³³S in the d5/2–s1/2–d3/2 shell model with a surface delta force, spin 5/2

³³S is modelled as eight protons and nine neutrons outside an inert ¹⁶O core, in the finite basis of the orbits 0d5/2, 1s1/2 and 0d3/2 at ε = 0, 0.9 and 5.1 MeV. They interact only through the surface delta force −4πA δ(Ω₁₂), with all radial integrals set to 1 and A = 1 MeV. Bound E, the lowest of the 2,361 levels with spin I = 5/2.

Bounds are rounded outwards (lower ones down, upper ones up). Gaps come from the printed numbers, and each set of other percentages is rounded to sum to 100%, counting any unlisted rest.

Diagonal elements of the interaction V, in MeV:
d5/2–d5/2, J = 0…5: −3.00, −1.63, −0.69, −0.91, −0.29, −1.43
d5/2–s1/2, J = 2, 3: −0.80, −2.00 (T = 0) and −1.20, 0 (T = 1)
d5/2–d3/2, J = 1…4: −3.60, −1.43, −0.74, −1.43 (T = 0) and 0, −0.34, 0, −1.14 (T = 1)
s1/2–s1/2, J = 0, 1: −1.00, −1.00
s1/2–d3/2, J = 1, 2: −2.00, −1.20 (T = 0) and 0, −0.80 (T = 1)
d3/2–d3/2, J = 0…3: −2.00, −1.20, −0.40, −1.20
Between J = 0 pairs in d5/2, s1/2, d3/2, V ≈ [−3.00, −1.73, −2.45; −1.73, −1.00, −1.41; −2.45, −1.41, −2.00].

Average over all determinants of protons (d5/2)⁶ (s1/2)², neutrons (d5/2)⁶ (s1/2)² (d3/2)¹. Pair counts times means of the unrounded V, isospin 0 then 1, are 21·(−1.2857) + 45·(−0.6000) for d5/2–d5/2, 12·(−1.5000) + 36·(−0.5000) for d5/2–s1/2, 3·(−1.5000) + 9·(−0.5000) for d5/2–d3/2, 3·(−1.0000) + 3·(−1.0000) for s1/2–s1/2 and 1·(−1.5000) + 3·(−0.5000) for s1/2–d3/2. With Σε = 8.7, this centroid, taken without regard to spin, is −99.30.

H is the sum over 136 pairs of V + (ε₁ + ε₂)/16, whose lowest eigenvalues, with their (J, T), are at least −5.783 (0, 1), −5.774 (1, 0), −3.347 (3, 0) and −3.228 (2, 1). So E ≥ 136·(−5.783) ≥ −786.49. By Sasaki's bound one pair state holds at most (17 − 1)/2 = 8 pairs, so filling the multiplets gives E ≥ 24·(−5.783) + 24·(−5.774) + 56·(−3.347) + 32·(−3.228) ≥ −568.10.

Minimizing ⟨H⟩ over two-body density matrices that obey necessary conditions gives a lower bound. Coupled to good angular momentum, the matrix has 63 entries, with ⟨I²⟩ = 35/4 (which fixes the spin only on average) and ⟨T²⟩ ≥ 3/4. D, Q and G require ⟨O†O⟩ ≥ 0 for O = aa, a†a† and a†a, and T1 and T2 require ⟨O†O + OO†⟩ ≥ 0 for a†a†a† and a†a†a, in blocks labelled by the rank and isospin of O. Where a row's optimum clearly violates a block not yet imposed, one is named.
conditions | blocks, largest size | E ≥ | gap | violated eigenvalue | time
D | 10, 5 | −514.96 | 10781% | G(1, 0): −16 | 30 ms
DQ | 20, 5 | −147.07 | 1151% | G(1, 0): −1.5 | 40 ms
DG | 22, 8 | −114.50 | 298% | Q(2, 0): −0.22 | 70 ms
DQG | 32, 8 | −112.02 | 233% | T2(3/2, 1/2): −0.14 | 80 ms
+T1 | 45, 22 | −112.01 | 233% | T2(3/2, 1/2): −0.13 | 0.2 s
+T2 | 60, 66 | −108.50 | 141% | – | 0.9 s
From above, diagonalization (10,014 states, 2 s) gives −103.12. So −108.50 ≤ E ≤ −103.12 MeV, with the lower bound from the +T2 row, whose own certificate isn't printed. Gaps to that upper bound are shares of 3.82 MeV, the trial state's gain below the centroid.

In the trial state, the DQG certificate's squares make up its gap of 8.90 MeV (G 84%, Q 16%). Of its 12 G blocks, these matter most. Listed, from unrounded values, are the lowest eigenvalue at the DQ optimum, the MeV lost if the block is dropped, its squares' value in the trial state, and the main transitions in its leading square.
block | eigenvalue | loss | value | transitions
(1, 0) | −1.47 | 7.4 | 0.80 | 41% d3/2→d5/2, 26% d3/2→d3/2, 11% d5/2→d3/2
(1, 1) | −0.71 | 2.6 | 2.02 | 41% d3/2→d5/2, 26% d5/2→d5/2, 13% s1/2→s1/2
(2, 0) | −1.40 | 1.8 | 1.27 | 29% d3/2→d5/2, 21% d3/2→s1/2, 13% d5/2→s1/2
(2, 1) | −0.26 | 1.7 | 1.20 | 29% s1/2→d5/2, 27% d3/2→s1/2, 23% d3/2→d5/2
(3, 0) | −1.44 | 1.3 | 1.42 | 43% d3/2→d5/2, 24% d3/2→d3/2, 13% s1/2→d5/2
(3, 1) | −0.30 | 0.085 | 0.79 | 38% s1/2→d5/2, 25% d5/2→s1/2, 21% d5/2→d5/2

The orbits' occupations (uncertified), and the number of pairs in the fullest J = 0 isotriplet:
optimum | d5/2 | s1/2 | d3/2 | pairs
DQ | 8.52 | 2.89 | 5.59 | 14.74
DQG | 9.70 | 3.07 | 4.23 | 3.67
+T1 | 9.65 | 3.06 | 4.29 | 3.63
+T2 | 10.26 | 3.27 | 3.47 | 3.13
diagonalization | 10.06 | 3.20 | 3.74 | 2.64

The lowest level of each of these spins, with the same H, has these two lower bounds and upper bound:
I | DQG | +T2 | E ≤
1/2 | −112.91 | −109.46 | −104.07
3/2 | −112.59 | −109.27 | −104.94
5/2 | −112.02 | −108.50 | −103.12
7/2 | −111.18 | −107.35 | −101.41
9/2 | −109.96 | −105.80 | −100.72
11/2 | −108.30 | −103.85 | −98.43
13/2 | −106.21 | −101.47 | −95.49
These figures can't order I = 1/2, 5/2, 7/2 or 9/2 against I = 3/2. Above the I = 3/2 level, I = 11/2 lies at 1.09 to 10.84 and I = 13/2 lies at 3.47 to 13.78 MeV.